Closed-form bounds for a C₂₀H₁₄ hydrocarbon with four hexagons in the Hubbard model

The molecule is C₂₀H₁₄, with the SMILES C=C1C=CC=C2C(=C)C3=C(C=CC4=CC=CC=C43)C=C12. Its 20 carbons, numbered in that order, have one π orbital each, and the 23 bonds are 1–2–…–8, 9–10–…–18, 19–20, 2–20, 6–20, 7–9, 9–18, 10–19 and 13–18. The Hamiltonian is H = −t Σ hᵢⱼ + U Σ nᵢ↑nᵢ↓, where hᵢⱼ = Σσ (c†ᵢσ cⱼσ + h.c.) hops along a bond. Here t = 1 and U = 4, so energies are in units of t.

We bracket E₀, the lowest energy of this finite lattice model with 20 π electrons, from the bond graph and its spectrum. Working figures are rounded, while bounds come from interval arithmetic.

Bounds are rounded outwards (lower ones down, upper ones up), and working figures to the nearest. Gaps and percentages come from the printed bounds, and a percentage after “at least” is rounded down.

The graph is bipartite, with the 10 atoms 1, 3, 5, 7, 10, 12, 14, 16, 18 and 20 on one sublattice and 10 on the other, so by Lieb's theorem the ground state has spin 0. Its adjacency matrix A has no zero eigenvalues, and the eigenvalues are ±x, where y = x² solves y¹⁰ − 23y⁹ + 219y⁸ − … + 9 = 0. So x = 2.531416, 2.222004, 1.801625, 1.642297, 1.353895, 1.220470, 1.097658, 0.861126, 0.640469 and 0.180199. Dropping the repulsion gives E₀ ≥ −2Σx ≥ −27.103.

Langer and Mattis's bound splits H − 20 by spin, into two copies of Tσ + Σsᵢ(nᵢσ − ½), where Tσ is one spin's hopping and sᵢ = 2nᵢ,−σ − 1 = ±1 is conserved. With s the diagonal matrix of those signs, each is at least −½tr√(A² + 1 − (As + sA)). Changing sign on one sublattice reverses only the last term, so by concavity it can be dropped:
E₀ ≥ 20 − tr√(A² + 1) ≈ 20 − 2(2.7218 + 2.4367 + 2.0605 + 1.9228 + 1.6832 + 1.5778 + 1.4849 + 1.3197 + 1.1875 + 1.0161) = −14.8220, and the certified bound is E₀ ≥ −14.822.

Counting closed walks avoids the eigenvalues. From tr A² = 46, Jensen's inequality gives E₀ ≥ 20 − 20√(23/10 + 1) ≥ −16.332. The graph has 23 bonds, 34 two-bond paths, 50 three-bond paths, eight three-armed stars and four 6-cycles, so tr A⁴ = 2×23 + 4×34 = 182 and tr A⁶ = 2×23 + 12×34 + 6×50 + 12×8 + 12×4 = 898. The Gauss rule with these moments of y = x² has nodes at the roots of 127y² − 799y + 682, 1.01843 and 5.27291, with weights 13.97543 and 6.02457. It can only overestimate √(y + 1), whose fourth derivative is negative, so E₀ ≥ −14.945, which recovers 92% of the 1.510 that Jensen lost.

For upper bounds, let the two spins fill the negative levels of −A with opposite staggered potentials ±Δ. At Δ = 1.5, with ω = √(x² + Δ²), each eigenvalue ±x contributes −x²/ω to the hopping energy and Δ/ω to the total staggered moment.

x | eigenvalues | ω | x²/ω | Δ/ω
2.531416 | 2 | 2.942459 | 2.177793 | 0.509778
2.222004 | 2 | 2.680914 | 1.841649 | 0.559511
1.801625 | 2 | 2.344323 | 1.384559 | 0.639844
1.642297 | 2 | 2.224217 | 1.212624 | 0.674395
1.353895 | 2 | 2.020651 | 0.907149 | 0.742335
1.220470 | 2 | 1.933791 | 0.770273 | 0.775678
1.097658 | 2 | 1.858724 | 0.648215 | 0.807005
0.861126 | 2 | 1.729606 | 0.428732 | 0.867250
0.640469 | 2 | 1.631012 | 0.251501 | 0.919674
0.180199 | 2 | 1.510785 | 0.021493 | 0.992861

The hopping energy is −19.287976, and the moment per atom is m = 0.7488331. Each atom's double occupancy is (1 − mᵢ²)/4, and uneven moments only lower the total, so this spin-density wave's repulsion is at most 20(1 − m²) ≈ 8.784980, and E₀ ≤ −10.502. A self-consistent unrestricted determinant reaches −10.570, with |n↑ − n↓| = 0.88 (1, 8), 0.77 (3, 5, 11, 12, 14, 19), 0.76 (4, 15, 16, 17), 0.68 (6, 7, 9, 20) and 0.67 (2, 10, 13, 18) on the atoms in brackets.

The free determinant Φ can also be mixed with Σ(nᵢ↑ − ½)(nᵢ↓ − ½)Φ. Φ's bond orders pᵢⱼ = (sign A)ᵢⱼ run from 0.411 on 2–20 to 0.772 on 7–8. Before rounding, they have Σp⁴ = 3.519 over all pairs and Σp³ = 5.216 over bonds. By Wick's theorem the new state has norm² v = (20 + 2×3.519)/16 = 1.690, and lies (27.102 + 2×5.216)/(4v) = 5.552 above Φ. This two-state mixture has about −7.102 + 2.776 − √(2.776² + 16v), and gives E₀ ≤ −10.220.

A product of singlets puts the six-electron ground state on the hexagons {2, 3, 4, 5, 6, 20} and {9, 10, 11, 12, 13, 18} (at most −3.6687 each) and the two-electron one on 7–8, 14–15 and 16–17 (2 − √8 = −0.8284 each), and leaves one electron on each of atoms 1 and 19. The other eight bonds average to zero, so E₀ ≤ −9.822.

With the unrestricted determinant, −14.822 ≤ E₀ ≤ −10.570, a gap of 40% of that state's binding energy from separate atoms. A matrix-product state of bond dimension 200 reaches −12.756, so at least 51% of that gap is on the upper side. Redoing the closed-form constructions at other U, with Δ retuned (to 0, the free determinant, for U ≤ 1), gives:

U | E₀ ≥ | ≤ spin-density wave | ≤ two-state mixture | ≤ product of singlets | gap to the best of these
0.5 | −24.793 | −24.602 | −24.677 | −19.847 | 0.47%
1 | −22.802 | −22.102 | −22.391 | −17.886 | 1.8%
2 | −19.505 | −17.176 | −18.129 | −14.527 | 7.6%
8 | −9.642 | −5.608 | 4.911 | −5.512 | 72%
16 | −5.440 | −2.856 | 34.691 | −2.859 | 90%